A band-filling lower bound for the Kondo lattice model on the honeycomb lattice at n = 1

Spin-½ electrons move on an infinite two-dimensional lattice with sites A and B in each cell. Each site i also has a localized spin ½, labelled i′. Each cell's bonds, with the far end's cell offset in brackets, are A–B, B–A(1,0), B–A(0,1). Each site has three bonds.

  H = −Σ_bonds t T_ij + Σ_sites J_K S_i·S_i′,

with T_ij = Σ_σ (c†_iσ c_jσ + h.c.), n_i = n_i↑ + n_i↓ and S_i the spin at i. Here t = 1 and J_K = 3. There is n = 1 electron per site, and e is the ground-state energy per site. How well does Pauli's principle for composite fermions bound e?

Bounds are rounded outwards (lower ones down, upper ones up). Gaps and percentages come from the printed numbers.

All sites are equivalent, so a ground state averaged over lattice symmetries and spin rotations has ⟨n_iσ⟩ = 1/2. Let F_i = (S_i′·σ)c_i, with σ the Pauli matrices, and y = S_i·S_i′. Summed over spin, c†F = 2y and F†F = (3/4)n_i − 2y. The mean anticommutators are 1 for c and 3/4 − 2⟨y⟩ for F, with no cross term, and ⟨y⟩ ≥ −3/4 makes the latter at most 9/4. For any μ and λ, H − (μ − 3λ/4)N is a quadratic form in (c, F), and each level ε of the hopping matrix gives it the block [[ε − μ, 0.75 + λ/2], [0.75 + λ/2, λ]]. Since 0 ≤ A†A ≤ {A, A†} for any sum A of these operators, the matching block of occupations lies between 0 and diag(1, 9/4). Its least energy f is the sum of the negative eigenvalues of that diagonal matrix times the form's block. They solve E² − τE + D = 0, with τ the product's trace and D its determinant. With both spins,
  e ≥ μ − 0.75λ + 2 avg f(ε),
where avg is the mean over the levels.

At wave vector k the levels solve ε² − 3 − 2 cos k₁ − 2 cos k₂ − 2 cos(k₁ − k₂) = 0. Let w sum the products of t over the walks of j steps from A to each site. By j:
    1: 1 on B(−1,0), B(0,−1), B. Σw² = 3.
    2: 3 on A; 1 on A(−1,0), A(−1,1), A(0,−1), A(0,1), A(1,−1), A(1,0). Σw² = 15.
    3: 5 on B(−1,0), B(0,−1), B; 2 on B(−1,−1), B(−1,1), B(1,−1); 1 on B(−2,0), B(−2,1), B(0,−2), B(0,1), B(1,−2), B(1,0). Σw² = 93.
    4: 15 on A; 8 on A(−1,0), A(−1,1), A(0,−1), A(0,1), A(1,−1), A(1,0); 2 on A(−2,1), A(−1,−1), A(−1,2), A(1,−2), A(1,1), A(2,−1); 1 on A(−2,0), A(−2,2), A(0,−2), A(0,2), A(2,−2), A(2,0). Σw² = 639.
    5: 31 on 3 sites; 18 on 3 sites; 11 on 6 sites; 3 on 6 sites; 2 on 3 sites; 1 on 6 sites. Σw² = 4653.
    6: 93 on A; 60 on 6 sites; 24 on 6 sites; 15 on 6 sites; 3 on 12 sites; 1 on 6 sites. Σw² = 35169.
The moment M_j = avg ε^j is (−1)^j w at the start, and M_2j = Σw². So M_2 = 3, M_4 = 15, M_6 = 93 and M_8 = 639, and odd ones vanish.

A site's |t| add up to 3, so x = ε/3 lies in [−1, 1], and any polynomial p(x) ≤ f there gives a bound. It suffices that p ≤ 0, p ≤ τ and p² − τp + D ≥ 0, which exact root isolation confirms. The mean of x^j is M_j/3^j.
  μ = −0.6, λ = 0.2: τ = ε + 1.05, D = 0.45ε − 1.355625, p = −0.729x² + 1.427x − 0.776, and −0.75 + 2(−0.776 − 0.729 × 1/3) gives e ≥ −2.7880.
  μ = −0.4, λ = 0.2: τ = ε + 0.85, D = 0.45ε − 1.445625, p = 0.148x⁴ − 0.009x³ − 0.837x² + 1.528x − 0.855, and −0.55 + 2(−0.855 − 0.837 × 1/3 + 0.148 × 5/27) gives e ≥ −2.7632.
For the last, with each entry rounded from its exact value:
ε | τ | D | roots | f | p
−3 | −2.150 | −2.796 | −3.063, 0.913 | −3.063 | −3.063
−2.25 | −1.400 | −2.458 | −2.417, 1.017 | −2.417 | −2.421
−1.5 | −0.650 | −2.121 | −1.817, 1.167 | −1.817 | −1.818
−0.75 | 0.100 | −1.783 | −1.286, 1.386 | −1.286 | −1.289
0 | 0.850 | −1.446 | −0.850, 1.700 | −0.850 | −0.855
0.75 | 1.600 | −1.108 | −0.522, 2.122 | −0.522 | −0.525
1.5 | 2.350 | −0.771 | −0.292, 2.642 | −0.292 | −0.292
2.25 | 3.100 | −0.433 | −0.134, 3.234 | −0.134 | −0.137
3 | 3.850 | −0.096 | −0.025, 3.875 | −0.025 | −0.025

Upper bounds come from trial states. Uncorrelated sites, filled at random so as to minimize just the on-site terms, have energy −2.25. A Fermi sea among frozen local spins (hardly any net spin) gives e ≤ −1.7772. Separate strips holding 13/15 of the bonds, in matrix-product states of bond dimension 120, give e ≤ −2.5449. A gap is the distance from a lower bound to −2.5449, relative to the energy −2.25 + 2.5449 = 0.2949 gained over the uncorrelated sites.

Higher degrees use longer walks:
highest degree allowed | μ | λ | lower bound | gap | seconds
2 | −0.6 | 0.2 | −2.7880 | 82% | 0.2
4 | −0.4 | 0.2 | −2.7632 | 74% | 0.2
6 | −0.5 | 0.2 | −2.7614 | 73% | 0.2
8 | −0.49 | 0.25 | −2.7531 | 71% | 0.3
12 | −0.48 | 0.24 | −2.7527 | 70% | 0.4
16 | −0.48 | 0.25 | −2.7523 | 70% | 0.5
24 | −0.49 | 0.25 | −2.7521 | 70% | 0.8

Bounding the two parts of H separately gives −1.5761 for the free band (at degree 24) and −2.25 for the on-site term, or −3.8261 together, a gap of 434%. The table's last row closes 84% of that. With λ = 0, which leaves out the identity for F†F, degree 24 gives −2.8090 in place of −2.7521.

Anderson's bound instead spreads one cell of H over equivalent terms of an operator h on the sites A00 B00 A01 A10, numbered from 1, and takes its lowest level over all particle numbers. Sites are named by position, so B10 is site B of cell (1,0). The best weights round to
  h = −3(T_12 + T_23 + T_24)/3 + 0.15(S_1·S_1′ + S_3·S_3′ + S_4·S_4′)/3 + 5.85 S_2·S_2′.
With 0, 1, 2, … electrons the lowest levels are about 0.00, −4.99, −5.19, −5.223, −5.255, −5.223, −5.19, −4.99, 0.00. The proved minimum gives e ≥ −5.2551/2 ≥ −2.6276.
Below, n varies, and new upper bounds are from mean-field states or uncorrelated sites.
n | separate parts | degree 24 | cluster | upper bound
1/4 | −1.2082 | −1.0559 | −1.1475 | −0.7341
1/2 | −2.2243 | −1.8339 | −1.8883 | −1.2207
3/4 | −3.0923 | −2.3890 | −2.4121 | −1.6875
1 | −3.8261 | −2.7521 | −2.6276 | −2.5449
The cluster beats the degree-24 bound at n = 1.

Result: −2.6276 ≤ e ≤ −2.5449, a gap of 28%. The lower bound comes from the cluster, as worked above.